An atom without the Pauli principle: 19 bosons around a charge 19

In atomic units and in the continuum, 19 bosons of unit mass around a fixed charge 19 have H = Σ (pᵢ²/2 − 19/rᵢ) + Σ 1/rᵢⱼ, with 171 pairs. Bound the lowest energy E.

Final and intermediate bounds are rounded outwards (lower ones down, upper ones up). Gaps and percentages come from the printed numbers.

1. No repulsion. All 19 can be in 1s, so E ≥ −19·19²/2 = −6859/2 ≥ −3430.

2. Pair projections. Let Pᵢ project particle i on e^(−19r), outside which its energy is at least −361/8. Two particles in e^(−19r) have ⟨r₁₂⟩ = 35/304, so by Cauchy–Schwarz 1/rᵢⱼ ≥ (304/35)PᵢPⱼ. With n = Σ Pᵢ,
H ≥ −6859/8 − 1083n/8 + (152/35)n(n − 1).
Raising n lowers this while n < 1995/128, so the worst n is 16: E ≥ −6859/8 − 2166 + 7296/7 = −110941/56 ≥ −1982.

3. Onsager's inequality with a fitted potential. The kernel (1 − e^(−μr))/r < 1/r is positive definite, and completing its square about a potential u(r)/r with u(0) = 0 gives Σ 1/rᵢⱼ ≥ Σ u(rᵢ)/rᵢ − ½∫(u′² + u″²/μ²)dr − 19μ/2. Choose a positive orbital φ with the cusp 19, and read off the Φ = u/r that makes it the ground state of p²/2 − 19/r + Φ. The rows are at and near φ's optimized power.
For φ = y·e^(−11r) with y = 1/(1 + 8r), the level is −60.5 and Φ = 152y + 64y². Then u′ = 88y² + 128y³, u″ = −8(176y³ + 384y⁴) and dr = −dy/(8y²), so
∫u′² = (88²/3 + 88·64 + 0.8·64²)/8 ≤ 1437, ∫u″² = 8·(0.8·88² + 4·88·64 + 36·64²/7) ≤ 398400,
and μ = 35 gives E ≥ −19·60.5 − 1437/2 − 398400/(2·35²) − 332.5 ≥ −2364.
For φ = y^2.2·e^(−7.34r) with y = 1/(1 + 5.3r), the level is −26.9378 and Φ = 147.3824y + 98.8768y². Then u′ = 48.5056y² + 197.7536y³, u″ = −5.3(97.0112y³ + 593.2608y⁴) and dr = −dy/(5.3y²), so
∫u′² = (48.5056²/3 + 48.5056·98.8768 + 0.8·98.8768²)/5.3 ≤ 2529, ∫u″² = 5.3·(0.8·48.5056² + 4·48.5056·98.8768 + 36·98.8768²/7) ≤ 378200,
and μ = 34 gives E ≥ −19·26.9378 − 2529/2 − 378200/(2·34²) − 323 ≥ −2263.

4. A trial state. All 19 in e^(−ζr), where ⟨1/r₁₂⟩ = 5ζ/8, have ⟨H⟩ = 19ζ²/2 − 361ζ + 855ζ/8. At ζ = 107/8, E ≤ −19·(107/8)²/2 ≤ −1699.

Result: −1982 ≤ E ≤ −1699. Relative to the trial energy's rise above step 1, 1731, the gaps are 16.3% (pair projections) and 32.6% (Onsager, fitted orbital). The best product state has −1746 (uncertified), 236 above the lower bound and 47 below the upper. For the power 2.2, the terms in μ come to about 487, or 86.3% of that bound's gap of 564.

Second case. 19 bosons of unit mass around a fixed charge 24 have H = Σ (pᵢ²/2 − 24/rᵢ) + Σ 1/rᵢⱼ, with 171 pairs.

1. No repulsion. All 19 can be in 1s, so E ≥ −19·24²/2 = −5472.

2. Pair projections. Let Pᵢ project particle i on e^(−24r), outside which its energy is at least −72. Two particles in e^(−24r) have ⟨r₁₂⟩ = 35/384, so by Cauchy–Schwarz 1/rᵢⱼ ≥ (384/35)PᵢPⱼ. With n = Σ Pᵢ,
H ≥ −1368 − 216n + (192/35)n(n − 1).
Raising n lowers this while n < 315/16, so the worst n is 19: E ≥ −1368 − 4104 + 65664/35 = −125856/35 ≥ −3596.

3. Onsager's inequality with a fitted potential. The kernel (1 − e^(−μr))/r < 1/r is positive definite, and completing its square about a potential u(r)/r with u(0) = 0 gives Σ 1/rᵢⱼ ≥ Σ u(rᵢ)/rᵢ − ½∫(u′² + u″²/μ²)dr − 19μ/2.
For φ = y^0.7·e^(−15.6r) with y = 1/(1 + 12r), the level is −121.68 and Φ = 231.84y + 85.68y². Then u′ = 146.16y² + 171.36y³, u″ = −12(292.32y³ + 514.08y⁴) and dr = −dy/(12y²), so
∫u′² = (146.16²/3 + 146.16·85.68 + 0.8·85.68²)/12 ≤ 2127, ∫u″² = 12·(0.8·146.16² + 4·146.16·85.68 + 36·85.68²/7) ≤ 1260000,
and μ = 50 gives E ≥ −19·121.68 − 2127/2 − 1260000/(2·50²) − 475 ≥ −4103.
For φ = y^1.3·e^(−13.6r) with y = 1/(1 + 8r), the level is −92.48 and Φ = 224.64y + 95.68y². Then u′ = 128.96y² + 191.36y³, u″ = −8(257.92y³ + 574.08y⁴) and dr = −dy/(8y²), so
∫u′² = (128.96²/3 + 128.96·95.68 + 0.8·95.68²)/8 ≤ 3151, ∫u″² = 8·(0.8·128.96² + 4·128.96·95.68 + 36·95.68²/7) ≤ 878000,
and μ = 50 gives E ≥ −19·92.48 − 3151/2 − 878000/(2·50²) − 475 ≥ −3984.
For φ = y³·e^(−7.5r) with y = 1/(1 + 5.5r), the level is −28.125 and Φ = 214.5y + 181.5y². Then u′ = 33y² + 363y³, u″ = −5.5(66y³ + 1089y⁴) and dr = −dy/(5.5y²), so
∫u′² = (33²/3 + 33·181.5 + 0.8·181.5²)/5.5 ≤ 5947, ∫u″² = 5.5·(0.8·33² + 4·33·181.5 + 36·181.5²/7) ≤ 1069000,
and μ = 50 gives E ≥ −19·28.125 − 5947/2 − 1069000/(2·50²) − 475 ≥ −4197.

4. A trial state. All 19 in e^(−ζr), where ⟨1/r₁₂⟩ = 5ζ/8, have ⟨H⟩ = 19ζ²/2 − 456ζ + 855ζ/8. At ζ = 147/8, E ≤ −19·(147/8)²/2 ≤ −3207.

Result: −3596 ≤ E ≤ −3207. Relative to the trial energy's rise above step 1, 2265, the gaps are 17.2% (pair projections) and 34.3% (Onsager, fitted orbital). The best product state has −3252 (uncertified). For the power 1.3, the terms in μ come to about 651, or 83.8% of that bound's gap of 777.

Third case. 19 bosons of unit mass around a fixed charge 28 have H = Σ (pᵢ²/2 − 28/rᵢ) + Σ 1/rᵢⱼ, with 171 pairs.

1. No repulsion. All 19 can be in 1s, so E ≥ −19·28²/2 = −7448.

2. Pair projections. Let Pᵢ project particle i on e^(−28r), outside which its energy is at least −98. Two particles in e^(−28r) have ⟨r₁₂⟩ = 5/64, so by Cauchy–Schwarz 1/rᵢⱼ ≥ 12.8PᵢPⱼ. With n = Σ Pᵢ,
H ≥ −1862 − 294n + 6.4n(n − 1).
Raising n lowers this while n < 735/32, so the worst n is 19: E ≥ −1862 − 5586 + 2188.8 ≥ −5260.

3. Onsager's inequality with a fitted potential. The kernel (1 − e^(−μr))/r < 1/r is positive definite, and completing its square about a potential u(r)/r with u(0) = 0 gives Σ 1/rᵢⱼ ≥ Σ u(rᵢ)/rᵢ − ½∫(u′² + u″²/μ²)dr − 19μ/2.
For φ = y^0.5·e^(−20.5r) with y = 1/(1 + 15r), the level is −210.125 and Φ = 266.25y + 84.375y². Then u′ = 181.875y² + 168.75y³, u″ = −15(363.75y³ + 506.25y⁴) and dr = −dy/(15y²), so
∫u′² = (181.875²/3 + 181.875·84.375 + 0.8·84.375²)/15 ≤ 2138, ∫u″² = 15·(0.8·181.875² + 4·181.875·84.375 + 36·84.375²/7) ≤ 1867000,
and μ = 60 gives E ≥ −19·210.125 − 2138/2 − 1867000/(2·60²) − 570 ≥ −5891.
For φ = y·e^(−18r) with y = 1/(1 + 10r), the level is −162 and Φ = 280y + 100y². Then u′ = 180y² + 200y³, u″ = −10(360y³ + 600y⁴) and dr = −dy/(10y²), so
∫u′² = (180²/3 + 180·100 + 0.8·100²)/10 = 3680, ∫u″² = 10·(0.8·180² + 4·180·100 + 36·100²/7) ≤ 1494000,
and μ = 50 gives E ≥ −19·162 − 3680/2 − 1494000/(2·50²) − 475 ≥ −5692.
For φ = y²·e^(−14.8r) with y = 1/(1 + 6.6r), the level is −109.52 and Φ = 282.48y + 130.68y². Then u′ = 151.8y² + 261.36y³, u″ = −6.6(303.6y³ + 784.08y⁴) and dr = −dy/(6.6y²), so
∫u′² = (151.8²/3 + 151.8·130.68 + 0.8·130.68²)/6.6 ≤ 6240, ∫u″² = 6.6·(0.8·151.8² + 4·151.8·130.68 + 36·130.68²/7) ≤ 1226000,
and μ = 50 gives E ≥ −19·109.52 − 6240/2 − 1226000/(2·50²) − 475 ≥ −5922.

4. A trial state. All 19 in e^(−ζr), where ⟨1/r₁₂⟩ = 5ζ/8, have ⟨H⟩ = 19ζ²/2 − 532ζ + 855ζ/8. At ζ = 179/8, E ≤ −19·(179/8)²/2 ≤ −4756.

Result: −5260 ≤ E ≤ −4756. Relative to the trial energy's rise above step 1, 2692, the gaps are 18.7% (pair projections) and 34.8% (Onsager, fitted orbital). The best product state has −4800 (uncertified). For the power 1, the terms in μ come to about 774, or 82.7% of that bound's gap of 936.